Certified correlations of the spin-1 XX chain with biquadratic exchange

Each site n ∈ ℤ has a spin Sₙ of length 1 (ħ = 1), and

H = Σₙ [SˣₙSˣₙ₊₁ + SʸₙSʸₙ₊₁ + (Sₙ·Sₙ₊₁)²].

Bound the mean of O = SˣₙSˣₙ₊₂ + SʸₙSʸₙ₊₂, averaged over n, in every ground state, and then other correlations.

Bounds, including those on probabilities, are rounded outwards (lower ones down, upper ones up). Widths and probabilities come from the printed bounds.

The spectrum of O runs from about −1.414 to about 1.414. A matrix-product state of bond dimension χ = 48 has energy at most U = 0.4533 per site. A ground state of H is a trial state for H + tΣₙO, so if that operator's energy is at least L(t), then t⟨O⟩ ≥ L(t) − U.

For t = 0.25, that operator is the sum of the translates of

K = 0.26 (Sˣ₁Sˣ₂ + Sʸ₁Sʸ₂) + 0.48 (Sˣ₂Sˣ₃ + Sʸ₂Sʸ₃) + 0.26 (Sˣ₃Sˣ₄ + Sʸ₃Sʸ₄) + 0.46 (S₁·S₂)² + 0.08 (S₂·S₃)² + 0.46 (S₃·S₄)² + 0.125 (Sˣ₁Sˣ₃ + Sʸ₁Sʸ₃) + 0.125 (Sˣ₂Sˣ₄ + Sʸ₂Sʸ₄).

The lowest sectors of K begin at 0.360 for total Sᶻ = 0, 0.358 for ±1 and 0.408 for ±2. So ⟨O⟩ ≥ (0.358 − 0.4533)/0.25 ≥ −0.382.

For t = −0.5, take

K = 0.2 (Sˣ₁Sˣ₂ + Sʸ₁Sʸ₂) + 0.6 (Sˣ₂Sˣ₃ + Sʸ₂Sʸ₃) + 0.2 (Sˣ₃Sˣ₄ + Sʸ₃Sʸ₄) + 0.3 (S₁·S₂)² + 0.4 (S₂·S₃)² + 0.3 (S₃·S₄)² − 0.25 (Sˣ₁Sˣ₃ + Sʸ₁Sʸ₃) − 0.25 (Sˣ₂Sˣ₄ + Sʸ₂Sʸ₄).

The lowest sectors of K begin at 0.157 for total Sᶻ = 0, 0.259 for ±1, 0.1208 for ±2 and 0.159 for ±3. So ⟨O⟩ ≤ (0.120 − 0.4533)/(−0.5) ≤ 0.667.

Averaged over translations, any state's density matrix on S₁…S₅ has equal marginals on its first and last four spins. Minimizing the energy over all such matrices, at round values of t picked with hindsight from the optimization below, gives:

t | L(t) | ⟨O⟩
−1 | −0.251 | ≤ 0.705
−0.5 | 0.151 | ≤ 0.605
−0.2 | 0.3109 | ≤ 0.712
0.2 | 0.3888 | ≥ −0.323
0.5 | 0.340 | ≥ −0.227
1 | −0.026 | ≥ −0.480

With t optimized for each side, and shown rounded, the interval closes as follows. Each row rests on separate certificates, which are not printed. Widths are fractions of the operator's spectral range.

cluster | L(0) | best t (lower, upper) | ⟨O⟩ | width | time
S₁S₂S₃ | 0.332 | 1.1, −0.788 | −0.782 to 0.826 | 57% | 0.1 s
S₁…S₄ | 0.39499 | 0.364, −0.464 | −0.293 to 0.649 | 33% | 0.2 s
S₁…S₅ | 0.39999 | 0.485, −0.66 | −0.227 to 0.600 | 29% | 0.6 s

Without any U, S₁…S₅ allows −1.216 to 1.216; with U = 0.667 (χ = 1), −0.607 to 0.884; with U = 0.471 (χ = 2), −0.261 to 0.624.

The same method bounds other means. The last two columns, from the density matrix that gives L(0) and from the trial state, are uncertified.

operator | spectral range | proved on S₁…S₅ | width | at L(0) | trial state
SˣₙSˣₙ₊₁ + SʸₙSʸₙ₊₁ | 2.828 | −0.727 to −0.546 | 6.4% | −0.640 | −0.600
(Sₙ·Sₙ₊₁)² | 3 | 1 to 1.180 | 6.0% | 1.040 | 1.053
(Sᶻₙ)² | 1 | 0.508 to 0.676 | 17% | 0.600 | 0.595
SᶻₙSᶻₙ₊₁ | 2 | −0.205 to 0.370 | 29% | 0.080 | 0.243
SᶻₙSᶻₙ₊₂ | 2 | −0.261 to 0.435 | 35% | 0.120 | 0.362
SˣₙSˣₙ₊₂ + SʸₙSʸₙ₊₂ | 2.828 | −0.227 to 0.600 | 29% | 0.187 | 0.333
SᶻₙSᶻₙ₊₃ | 2 | −0.340 to 0.492 | 42% | 0.120 | 0.350
SˣₙSˣₙ₊₃ + SʸₙSʸₙ₊₃ | 2.828 | −0.602 to 0.483 | 38% | −0.133 | −0.257

These averages over n have consequences. The spin Sₙ has z component 0 with mean probability 32.4 to 49.2%. The signs of ⟨SᶻₙSᶻₙ₊₁⟩, ⟨SᶻₙSᶻₙ₊₂⟩, ⟨SˣₙSˣₙ₊₂ + SʸₙSʸₙ₊₂⟩, ⟨SᶻₙSᶻₙ₊₃⟩ and ⟨SˣₙSˣₙ₊₃ + SʸₙSʸₙ₊₃⟩ stay open.